Relaxation rate of a birth–death process with mate-limited reproduction

A count n = 0, 1, 2, … rises by one at rate b(n) = (n + 1) + 0.5n²/(n + 4) (stimulated and spontaneous emission + mate-limited reproduction) and falls by one at rate d(n) = 0.5 min(n, 5) + 3 max(n − 5, 0) (service + impatience). Bound the generator's gap Δ, with no cut-off on n.

Bounds are rounded outwards (lower ones down, upper ones up), and the constant B in Hardy's inequality is rounded up. Percentages come from the printed bounds.

For any observable f, the differences f(n+1) − f(n) decay under a tridiagonal matrix whose row n is −d(n), a(n) = b(n) + d(n+1), −b(n+1). Constants drop out, so its lowest level is Δ. A positive trial vector with successive ratios v(n) gives Chen's Barta-type bound Δ ≥ inf κ(n), κ = a(n) − d(n)/v(n−1) − b(n+1)v(n).
With v = 1, κ = (3n² + 27n + 76)/[2(n + 4)(n + 5)] for n ≥ 5, and runs −0.6, −11/15, −17/21, −6/7, −8/9, 143/90, 1.57, …. Its least value is at n = 4, and gives no bound.

From π(n+1)/π(n) = b(n)/d(n+1), the equilibrium π runs 0.0021, 0.0043, 0.0090, 0.020, 0.046, 0.111, 0.150, 0.155, 0.138, 0.111, 0.083, 0.059, 0.040, 0.027, 0.017, 0.011, 0.0066, 0.0040, 0.0024, …, with median 8. Hardy's inequality gives Δ ≥ 1/(4B), where B is the largest product of a tail's probability and the resistance Σ1/(πb) between it and the median. From the unrounded π, the largest on each side are 0.00214 × 628 for n ≤ 0 and 0.170 × 2.14 for n ≥ 11. So Δ ≥ 1/(4 × 1.35) ≥ 0.185.

To force κ ≥ x, take p(n) = b(n+1)v(n) from the pivots p(n) = a(n) − x − b(n)d(n)/p(n−1):
n | b | d | a | p at x = 0.58, rounded down | at 0.59, up
0 | 1 | 0 | 1.5 | 0.92 | 0.91
1 | 2.1 | 0.5 | 3.1 | 1.378 | 1.357
2 | 10/3 | 1 | 29/6 | 1.834 | 1.787
3 | 65/14 | 1.5 | 93/14 | 2.265 | 2.156
4 | 6 | 2 | 8.5 | 2.621 | 2.345
5 | 133/18 | 2.5 | 116/9 | 5.261 | 4.422
6 | 8.8 | 5.5 | 17.3 | 7.52 | 5.765
7 | 225/22 | 8.5 | 239/11 | 9.587 | 6.059
8 | 35/3 | 11.5 | 157/6 | 11.59 | 3.434
9 | 341/26 | 14.5 | 398/13 | 13.62 | −25.35
10 | 102/7 | 17.5 | 491/14 | 15.76 | –
11 | 481/30 | 20.5 | 593/15 | 18.09 | –
12 | 17.5 | 23.5 | 44 | – | –
As p(11) ≥ b(12), continue with v = 1. Then κ(12 + j) − 0.58 ≥ (23j² + 759j + 6456)/[25(j + 16)(j + 17)] ≥ 0, so Δ ≥ 0.58. The pivot −25.35 shows that a finite block has a level at or below 0.59, so Δ ≤ 0.59.

The same two tests, with x optimized:
pivots kept | tail v | Δ ≥ | Δ ≤ | width over the best upper bound | seconds
4 | 1 | none | 0.688 | – | 0.07
7 | 1 | 0.520 | 0.601 | 14% | 0.06
11 | 1 | 0.5798 | 0.5865 | 1.2% | 0.05
15 | 1 | 0.58219 | 0.58327 | 0.19% | 0.05
19 | 1 | 0.582393 | 0.58256 | 0.029% | 0.05
22 | 1 | 0.582410 | 0.582445 | 0.0060% | 0.06
26 | 1 | 0.582413 | 0.582418 | <0.001% | 0.05

So 0.582413 ≤ Δ ≤ 0.582418, a width of under 0.001% of the upper bound. Hardy reaches 32% of that bound. The test function n has ⟨b⟩/Var n ≈ 11.6/8.62, about 2.31 times that bound (uncertified).